Bosons with density-assisted hopping on the square tube at filling 1

Each site of the infinite square tube (four legs, joined by a ring of rungs at every step) holds any number of bosons, n = b†b. A site has 2 leg bonds and 2 rung bonds.
H = −Σ_leg K_ij − ½ Σ_rung K_ij + Σ u_i, with K_ij = b_i†b_j + 0.1b_i†(n_i + n_j)b_j + h.c. and u = 2n(n − 1).
Bound e, the lowest energy per site at mean density ⟨n⟩ = 1.

Bounds and percentage ranges are rounded outwards (lower ends down, upper ends up). Gaps and other percentages come from the printed numbers.

Anderson's bound writes H as a sum of overlapping cluster Hamiltonians h, each at least its lowest level. A chemical potential handles the density: replacing u by v = u + n shifts e by 1. Each h conserves N = Σ n, so small N can be diagonalized (levels at or near the minimum are rounded down, to certified floors). For the tail of large N, h is bounded by a sum of one-site floors, since K_ij ≤ κ_i + κ_j with κ = 0.9n + 0.2n².
A leg bond has h = −K₁₂ + (1/3)(v₁ + v₂). On |1, 1⟩, |2, 0⟩ (symmetrized) it is [2/3, −2.2; −2.2, 2]. For N = 0…4 the lowest levels are 0, −0.667, −0.9655, −0.81, −0.202. For whole n the floor is (7/15)n² − (37/30)n ≥ n − 2.6 on each end, so h ≥ N − 5.2, which is at least −0.2 from N = 5 on.
A rung bond has 1/2 times the h of a leg bond.
So e ≥ −1 − 0.9655 − 0.4828 ≥ −2.449.

For the star of bonds around a site, let h be 0.57u + 0.42n at the centre, plus the mean of 0.3u + 0.47n − K over its 2 leg neighbours, plus the mean of 0.13u + 0.29n − 0.5K over its 2 rung neighbours. For N = 0…8 the lowest levels are 0, −0.48, −0.756, −0.918, −0.996, −1.0015, −0.936, −0.8, −0.594, and none is below −0.319 from there to N = 12. For whole n the floor is 0.84n² − 2.07n ≥ 0.3n − 1.53 on the centre, 0.2n² − 0.515n ≥ 0.3n − 0.83 on each of 2 tips and 0.08n² − 0.21n ≥ 0.3n − 0.81 on each of 2 tips, so h ≥ 0.3N − 4.81, which is at least −0.91 from N = 13 on. The stars add up to H with u replaced by u + 1.18n, so e ≥ −1.18 − 1.0015 ≥ −2.182.

Trial states bound e from above. The best Gutzwiller product of one-site states that was found has probabilities P(0), P(1), … ≈ 0.262, 0.510, 0.198, 0.028, 0.002, <0.001, … with |⟨b⟩| = 0.96. From its unrounded amplitudes, on-site energy 1.186 and hopping −3.206 give e ≤ −2.020. Products of clusters of 2 sites, holding 1/2 of the leg bonds, give −2.033. Matrix-product states of bond dimension 2, 4, 8 and 12 give −2.045, −2.056, −2.068 and −2.070.

In the table, a cluster's bonds first have equal weights within a class, each with its share of its ends. Then each u, n and bond gets its own weight. The chemical potential is optimized for every entry. Sectors up to the listed N are certified one by one, on symmetric states, which hold the lowest level by Perron–Frobenius. Gaps from the reweighted bounds to −2.070 are relative to T = 3.18, the size of the hopping energy in the matrix-product state.
clusters | sites | N ≤ | states in the largest sector | e ≥ (equal) | e ≥ (reweighted) | gap | seconds
bonds | 2, 2 | 24 | 13 | −2.449 | −2.449 | 12% | 0.1
4-rings | 4, 4 | 10 | 76 | −2.266 | −2.237 | 5.3% | 0.1
stars | 5 | 13 | 756 | −2.185 | −2.182 | 3.5% | 0.4
two 4-rings on one bond | 6, 6, 6 | 15 | 7752 | −2.182 | −2.163 | 2.9% | 3
sections 2 sites long | 8 | 19 | 42757 | −2.162 | −2.162 | 2.9% | 6

At the optimum the 8-site cluster has N = 8, and P(n) ≈ 0.232, 0.554, 0.195, 0.018, 0.001, <0.001, …, against 0.250, 0.527, 0.198, 0.024, 0.001, <0.001, … in the matrix-product state. Thus −2.162 ≤ e ≤ −2.070, and the Gutzwiller bound is too high by 1.5% to 4.5% of T.

With the hopping scaled by s, using reweighted stars:
s | e ≥ | Gutzwiller e ≤ | its largest |⟨b⟩|
1/4 | −0.147 | −0.023 | 0.53
1/2 | −0.681 | −0.529 | 0.87
3/4 | −1.401 | −1.240 | 0.94
5/4 | −2.992 | −2.836 | 0.97
As e is concave in s, the true hopping energy at s = 1 is at least (−2.992 + 2.07)/0.25 = −3.688 and at most (−2.07 + 0.681)/0.5 = −2.778.